13 particles with the Coulomb repulsion 1/r in a periodic 3D cell

13 identical classical particles lie in a periodic cell of volume 13, which is the primitive cell of a bcc lattice. They and their images interact by v(r) = 1/r, in a uniform neutralizing background. Enclose e₀, the least value of the energy per particle e.

Bounds, including those on the frustration, are rounded outwards (lower ones down, upper ones up). Gaps come from the printed bounds.

The edges are 2.566, 2.566, 2.566, and the wave exp(2πik·x) with indices (n₁ n₂ n₃) has k² = q/4.388, where q = n₁² + n₂² + n₃² + n₁n₂ + n₁n₃ + n₂n₃. Take Ewald's split v = s + w with s = erfc(√π r)/r, and let a hat denote the Fourier transform. Then e = b + ½ Σ s(r) + ½ Σ m ŵ(k). The first sum is over a particle's partners and images, averaged over particles, and the second over k ≠ 0, with m = |Σ exp(2πik·x)|²/169. The constant is b = [−ŝ(0) − w(0)]/2 = −1.5. Both sums are nonnegative, and a particle's own images give 1.98×10⁻¹⁰, so e₀ ≥ −1.5000.

A Bravais lattice fits if its reciprocal basis has integer indices with determinant ±13. The best found are:
basis | q | first three r (partners) | ½ Σ s | ½ Σ m ŵ | e, at most
(1 −2 −1) (2 −2 1) (2 1 −1) | 5, 5, 5 | 1.087 (6), 1.162 (6), 1.591 (6) | 0.02716 | 0.03057 | −1.44227
(1 0 1) (1 2 −2) (3 −1 −2) | 3, 5, 7 | 0.875 (2), 1.038 (2), 1.044 (2) | 0.05203 | 0.06692 | −1.3810
(1 0 1) (2 −1 −2) (0 3 −1) | 3, 5, 7 | 0.853 (2), 0.987 (2), 1.179 (2) | 0.0566 | 0.0685 | −1.3749
(1 0 1) (2 −1 −1) (1 3 −3) | 3, 3, 10 | 0.674 (2), 1.227 (2), 1.248 (2) | 0.1404 | 0.1181 | −1.241
None of 304 numerical descents beats the first.

Following Delsarte and Yudin, move a function g(x) = Σ g_k cos(2πk·x)/13 from the first sum to the second. Both stay nonnegative if g lies below s summed over images and g_k ≥ −ŵ(k), and the bound rises by [g₀ − g(0)]/2. Linear programs find g, and Taylor bounds on boxes prove the inequality. Gaps are relative to the 0.0577 between b and the upper bound. Unused waves have g_k = 0, so their ½ Σ m ŵ is dropped, which is listed for the best trial on the same scale. The relaxed (dual) optimum can give an unused wave an impossible m ≤ −0.002, and the first with k² < 5.5 is named.
q up to | waves | lower bound | gap | dropped | violated | seconds
1 | 12 | −1.4924 | 87% | 53% | m(1 1 −1) = −0.54 | 0.1
3 | 42 | −1.4737 | 54% | 53% | m(3 1 −2) = −0.043 | 0.1
5 | 78 | −1.4532 | 19% | 12% | m(3 1 −2) = −0.17 | 0.3
10 | 200 | −1.44317 | 1.6% | under 0.1% | m(4 −1 −1) = −0.038 | 0.6
16 | 380 | −1.44307 | 1.4% | under 0.1% | m(5 0 −1) = −0.0071 | 4.6
21 | 602 | −1.44306 | 1.4% | under 0.1% | m(6 −2 −2) = −0.082 | 7.0
So −1.44306 ≤ e₀ ≤ −1.44227.

Some waves of the best certificate, with m averaged over those related by symmetry (uncertified; 0 means zero within the solvers' tolerance):
indices | number | q | k | ŵ | ŵ + g_k | m, relaxed | m, trial
(1 0 0) | 12 | 1 | 0.477 | 0.683 | 0.637 | 0 | 0
(1 1 −1) | 6 | 2 | 0.675 | 0.167 | 0.117 | 0 | 0
(2 0 −1) | 24 | 3 | 0.827 | 0.0544 | 0.0203 | 0 | 0
(2 0 0) | 12 | 4 | 0.955 | 0.0199 | 0 | 0.0059 | 0
(2 1 −1) | 24 | 5 | 1.067 | 0.00779 | 0 | 0.23 | 0.25
(3 −1 −1) | 8 | 6 | 1.169 | 0.00317 | 0 | 0.33 | 0.25
(3 0 −1) | 48 | 7 | 1.263 | 0.00133 | 0 | 0.12 | 0.13
(2 2 −2) | 6 | 8 | 1.350 | 0.000568 | 0 | 0.047 | 0
(3 0 0) | 12 | 9 | 1.432 | 0.000247 | 0 | 0.041 | 0
Over all waves, and from unrounded values, the trial's ½ Σ (ŵ + g_k) m is under 1% of the gap, and its pairs' s − g is the rest.

The infinite bcc crystal has e = −1.44423. This cell provably frustrates it, by between 0.0011 and 0.0020 per particle.